Casimir bounds for spins 3/2 on a triakis tetrahedron

All 8 sites have spin s = 3/2. H = Σ J Sᵢ·Sⱼ over 18 bonds:
J = 1 on the path 1–2–…–8, 1–4, 1–7, 2–4, 2–6, 2–7, 2–8, 3–6, 4–6, 4–7, 5–7, 6–8
Bound E₀, the lowest of its 65,536 energies, by splitting H into solvable pieces.

Bounds are rounded outwards (lower ones down, upper ones up). Gaps, the slack and its shares come from the printed numbers.

If H is a sum of pieces, E₀ is at least the sum of their lowest eigenvalues. S(A) sums the spins on the sites A, so S(A)² = Σ s(s+1) + 2Σ Sᵢ·Sⱼ. Two such spins of sizes a and b, coupled to c (written a ⊗ b → c), have S(A)·S(B) = [c(c+1) − a(a+1) − b(b+1)]/2. Images are under the 24 symmetries generated by (3 8)(4 7), (2 4)(5 8) and (1 3)(6 7).

Minimizing each bond, E₀ ≥ −18×(3/2)×(3/2 + 1) = −67.5. That would need S₂·S(1,3,4,6,7,8) = −6×3.75 = −22.5, below its minimum −15.

A star is a site with some of its neighbours. A linear program shares the couplings among stars:
  0.5 S₂·S(1,3,4,6,7,8) ≥ −0.5×(3/2)×(9 + 1) = −7.5; likewise S₄·S(1,2,3,5,6,7), S₆·S(2,3,4,5,7,8) and S₇·S(1,2,4,5,6,8)
  0.5 S₁·S(2,4,7) ≥ −0.5×(3/2)×(9/2 + 1) = −4.125; likewise S₃·S(2,4,6), S₅·S(4,6,7) and S₈·S(2,6,7)
Pairs in several pieces get their full J: 2×0.5 = 1 on 1–2, 2–4 (and pairs equivalent by symmetry). So E₀ ≥ −4×7.5 − 4×4.125 = −46.5. No weights do better: ⟨Sᵢ·Sⱼ⟩ = −2.75 on 1–2, 1–4, 1–7, 2–3, 2–8, 3–4, 3–6, 4–5, 5–6, 5–7, 6–8, 7–8; −2.25 on 2–4, 2–6, 2–7, 4–6, 4–7, 6–7 obeys all such inequalities at this energy. But it makes S(1,2,4,7)² = 15 + 2×(−3×2.75 − 3×2.25) = −15, below its minimum 0.

Adding triangles and tetrahedra:
  0.25 S(1,2,4)² ≥ 0.25×(1/2)×(3/2) = 0.1875 [12 images]
Pairs in several pieces get their full J: 2×0.5 = 1 on 1–2, 2–4 (and pairs equivalent by symmetry). Subtract the squares' s(s+1) terms, 9×3.75 = 33.75. So E₀ ≥ 12×0.1875 − 33.75 = −31.5. Bicliques such as S(2,4)·S(1,3,6,7) gain nothing.

S(A)², S(B)² and S(A)·S(B) commute, so mixed pieces are solvable too, bonded or not:
  (15/31) S(1,3,5,8)·S(2,4,6,7) + (5/31) S(1,3,5,8)² + (21/62) S(2,4,6,7)² is least at 6 ⊗ 5 → 1: (15/31)×(−35) + (5/31)×42 + (21/62)×30 = 0
  (22/155) S₂·S(1,3,4,6,7,8) + (11/310) S(1,3,4,6,7,8)² is least at 3/2 ⊗ 3 → 3/2: (22/155)×(−6) + (11/310)×12 = −66/155 [4 images]
  −(4/31) S₁·S(3,5,6) + (6/155) S(3,5,6)² is least at 3/2 ⊗ 5/2 → 4: −(4/31)×(15/4) + (6/155)×(35/4) = −9/62 [12 images]
  −(16/155) S(1,2)·S(5,6) + (6/155) S(1,2)² + (6/155) S(5,6)² is least at 3 ⊗ 3 → 6: −(16/155)×9 + (6/155)×12 + (6/155)×12 = 0 [6 images]
Pairs in several pieces get their full J: 15/31 + 22/155 + 3×12/155 + 2×11/155 = 1 on 1–2; 10/31 + 2×12/155 + 2×11/155 − 16/155 − 4×4/31 = 0 on 1–3; 15/31 + 3×11/155 − 3×16/155 − 3×4/31 = 0 on 1–6; 21/31 + 2×22/155 + 2×11/155 − 16/155 = 1 on 2–4 (and pairs equivalent by symmetry). Subtract the squares' s(s+1) terms, (802/155)×(15/4) = 1203/62. So E₀ ≥ −4×66/155 − 12×9/62 − 1203/62 = −7083/310.

Any state's mean energy bounds E₀ from above. A collinear state with 2, 4, 6 down frustrates 1–7, 2–4, 2–6, 4–6, 5–7, 7–8 and gives −12×2.25 + 6×2.25 = −13.5. In a coupled state Sᵢ acts as gᵢS(A) (projection theorem), with g = 1 at first. Joining A to B adds the energy K times the product S(A)·S(B), where K = Σ J gᵢgⱼ over the bonds between them:
  Align S(1,3) to 3: g = 1/2.
  Align S(2,4) to 3: g = 1/2, inner bonds 1×2.25 = 2.25.
  Align S(5,8) to 3: g = 1/2.
  Align S(6,7) to 3: g = 1/2, inner bonds 1×2.25 = 2.25.
  S(5,8) with S(6,7), 3 ⊗ 3 → 1: product (2 − 12 − 12)/2 = −11, K = 4×1×(1/2)×(1/2) = 1, energy −11; g scales by 1/2 and 1/2.
  S(1,3) with S(5,6,7,8), 3 ⊗ 1 → 4: product (20 − 12 − 2)/2 = 3, K = 2×1×(1/4)×(1/2) = 0.25, energy 0.75; g scales by (12 + 3)/20 = 3/4 and 1/4.
  S(1,3,5,6,7,8) with S(2,4), 4 ⊗ 3 → 1: product (2 − 20 − 12)/2 = −15, K = 4×1×(3/8)×(1/2) + 6×1×(1/16)×(1/2) = 0.9375, energy −14.0625.
So E₀ ≤ 2×2.25 − 11 + 0.75 − 14.0625 = −19.8125, with S = 1.

method | certified E₀ | relative gap to −21.142
18 bonds | ≥ −67.500 | 219%
+ 244 stars | ≥ −46.500 | 120%
+ 21 triangles and tetrahedra | ≥ −31.500 | 49%
+ 67 bicliques | ≥ −31.500 | 49%
23 pieces as above | ≥ −22.849 | 8.1%
SDP, ⟨O†O⟩ ≥ 0 for O linear in the spins (4 moments, <0.1 s) | ≥ −26.251 | 24%
SDP, O quadratic (36 moments, <0.1 s) | ≥ −21.788 | 3.1%
collinear | ≤ −13.500 | 36%
coupled | ≤ −19.812 | 6.3%
matrix-product state (44 multiplets kept, S = 1, 0.8 s) | ≤ −21.142 | 0

Uncertified ⟨Sᵢ·Sⱼ⟩, averaged over images, in the matrix-product state (coupled state in brackets): −2.11 (−1.87) on 1–2, 0.69 (0.44) on 2–4. The last split's slack, −21.142 + 22.849 = 1.707, divides among its pieces by how far their means in that state (from unrounded correlations) exceed their minima:
piece | mean | minimum | share with images
−(16/155) S(1,2)·S(5,6) + (6/155) S(1,2)² + (6/155) S(5,6)² | 0.137 | 0 | 48%
−(4/31) S₁·S(3,5,6) + (6/155) S(3,5,6)² | −0.101 | −9/62 | 31%
(22/155) S₂·S(1,3,4,6,7,8) + (11/310) S(1,3,4,6,7,8)² | −0.341 | −66/155 | 20%
(15/31) S(1,3,5,8)·S(2,4,6,7) + (5/31) S(1,3,5,8)² + (21/62) S(2,4,6,7)² | 0.014 | 0 | 1%